The third ⁴Pᵉ level of Fe²³⁺, by projecting the repulsion

Fe²³⁺ has three electrons around a clamped point nucleus of charge Z = 26. In the continuum, H = Σᵢ(pᵢ²/2 − 26/rᵢ) + Σᵢ<ⱼ 1/rᵢⱼ hartree. The sector ⁴Pᵉ has spin 3/2, L = 1 and even parity, with multiplets at E₁ ≤ E₂ ≤ …. Enclose E₃.

Bounds and ranges are rounded outwards (lower ends down, upper ends up), with the blocks' levels rounded down. The shares kept and each step's gap come from the printed numbers.

Without repulsion the orbitals lie at −338/n², and ⁴Pᵉ begins with 1s2p² at −507; 1s2p3p at −460.056; 1s2p4p at −443.625; 1s2p5p at −436.02. So E₃ ≥ −443.625. As Z → ∞ the third level becomes 1s2p4p. The hydrogenic Slater integrals of 1s2p4p, in units of Z, are F⁰ = 59/243, G¹ = 112/2187 for 1s2p; F⁰ = 120149/1953125, G¹ = 270144/48828125 for 1s4p; F⁰ = 1457/26244, F² = 65/6561, G⁰ = 560/177147, G² = 2128/531441 for 2p4p.

For a projector P on pair functions, Cauchy–Schwarz gives 1/r₁₂ ≥ P(P r₁₂ P)⁻¹P (Bazley). With a single function this replaces ⟨1/r₁₂⟩ by 1/⟨r₁₂⟩. At Z = 26 the three pairs of 1s2p4p ⁴Pᵉ are:
pair | number | ⟨1/r₁₂⟩ | ⟨r₁₂⟩ | share kept
1s2p ³P° | 1 | F⁰ − G¹/3 = 5.869 | 0.2070 | 82%
1s4p ³P° | 1 | F⁰ − G¹/3 = 1.551 | 0.8874 | 73%
2p4p ³Pᵉ | 1 | F⁰ − F²/5 + G⁰ − G²/5 = 1.453 | 0.9088 | 76%
Summed over pairs, that keeps 7.06 of a repulsion of 8.87.

Let P cover all pairs from 1s, 2p–4p, so that an electron outside this set feels no repulsion. Lower all omitted orbitals of each l to the first of them, written for instance ≥5p (Fox). This comparison Hamiltonian splits into blocks. The inner block, with all three in the set, has six states, starting at −493.094, −450.578 and −436.148. The others have infinitely degenerate levels. Here are the lowest few, one for each symmetry of the core, which is named by its largest component:
1s2p ³P° + ≥5p: −417.421 − 338/25 ≥ −430.941
1s + ≥3d, ≥3d: −338.000 − 338/9 − 338/9 ≥ −413.112
No such block undercuts −436.148, so E₃ ≥ −436.148.

Next we add hydrogenic shells or compact orbitals r^(l+j) exp(−20.8r), j = 0, 1, …, whose one-electron levels are also replaced by lower bounds. Compact (1,1) means one s and one p in all. At each step E₃ lies above the lesser of the two block columns, and below full CI in the same orbitals, all verified in interval arithmetic. Gaps are relative to 8.704, the best CI energy's rise above −443.625, and times leave out the integrals and the other moves.
step | added | states | inner block's third level | lowest other block | CI | gap | seconds | other moves tried, and their gaps
1 | 1s, 2p–4p | 6 | −436.148 | ³P° + ≥5p at −430.941 | −434.629 | 17% | 0.08 | –
2 | compact (1,1) | 20 | −435.458 | ³P° + ≥5p at −430.438 | −434.694 | 8.8% | 0.03 | 5p: 14%
3 | compact (2,2,1) | 74 | −435.186 | ³P° + ≥5p at −430.295 | −434.767 | 4.8% | 0.04 | 5p: 5.8%
4 | 5p | 103 | −435.104 | ³P° + ≥6p at −426.164 | −434.876 | 2.6% | 0.05 | compact (3,3,2,1): 2.8%; 3d: 4.7%
5 | compact (3,3,2,1) | 264 | −435.013 | ³P° + ≥6p at −426.133 | −434.897 | 1.3% | 0.1 | 6p: 2.2%; 3d: 2.5%
6 | compact (5,4,3,2) | 597 | −434.974 | ³P° + ≥6p at −426.118 | −434.909 | 0.75% | 0.1 | 6p: 1.1%; 3d: 1.3%
7 | compact (7,6,5,4,3) | 2279 | −434.947 | ³P° + ≥6p at −426.106 | −434.918 | 0.33% | 0.3 | 6p: 0.62%; 3d: 0.70%
8 | 3d | 2632 | −434.940 | ³P° + ≥6p at −426.105 | −434.918 | 0.25% | 0.3 | 6p: 0.29%
9 | 6p | 2918 | −434.939 | ³P° + ≥7p at −423.614 | −434.920 | 0.22% | 0.4 | 4d: 0.24%
10 | 4d | 3333 | −434.937 | ³P° + ≥7p at −423.614 | −434.920 | 0.20% | 0.4 | 7p: 0.21%
11 | 7p | 3670 | −434.937 | ³P° + ≥8p at −421.998 | −434.921 | 0.18% | 0.5 | –
12 | 8p | 4029 | −434.937 | ³P° + ≥9p at −420.889 | −434.921 | 0.18% | 0.6 | –
Thus −434.937 ≤ E₃ ≤ −434.921, from step 12.

These diagnostics are uncertified, and use unrounded values. The last CI state's repulsion of 8.53 comes mainly from the pair symmetries below. The fourth column is the share that the projection misses in each step's own CI state. The last is how far the third inner level, whichever state that then is, falls if this symmetry's repulsion is dropped.
symmetry | pairs | repulsion | missed at steps 1–12 | fall
³P° | 2.00 | 7.17 | 16%, 3.9%, 1.5%, 1.3%, 0.65%, 0.40%, 0.19%, 0.18%, 0.18%, 0.17%, 0.17%, 0.17% | 7.26
³Pᵉ | 1.00 | 1.36 | 22%, 8.1%, 4.6%, 3.2%, 1.5%, 0.91%, 0.63%, 0.24%, 0.24%, 0.13%, 0.13%, 0.13% | 1.38
In all 0.014 is missed, 87% of it in ³P° pairs, against a last gap of 0.016. Traces aside, the CI state (in brackets, the inner block's) has 1.000 (1.000) s and 2.000 (2.000) p electrons, and in unscreened orbitals it includes 96.8% (96.8%) 1s2p4p, 1.8% (1.8%) 1s2p5p and 0.70% (0.69%) 1s2p3p.

A core with L = 0 and even parity can't couple with a free electron to Pᵉ. The ⁴Pᵉ continuum starts at the lowest ³P° level of Fe²⁴⁺, which a separate calculation puts in [−416.706, −416.704]. So E₃ is bound by 18.215 to 18.233 hartree (495.65 to 496.15 eV). Step 12's other eigenvalues put E₁ in [−491.341, −491.310] and E₂ in [−449.221, −449.203]. With the inner block's next level in place of its third, the lower bound on E₄ first clears −434.921 at step 1, with −430.941, and reaches −428.353 at step 12, which proves E₄ − E₃ ≥ 6.568.

Beyond first order, Δ = E₃ + (21/32)Z² − 0.34130Z lies in [−0.186, −0.169]. Projection and CI at other charges give:
Si¹¹⁺, Z = 14 (1s, 2p–8p, 3d–4d + 25 compact): E₃ in [−124.0255, −124.0178], Δ in [−0.1787, −0.1710]
Ar¹⁵⁺, Z = 18 (1s, 2p–8p, 3d–4d + 25 compact): E₃ in [−206.663, −206.652], Δ in [−0.182, −0.170]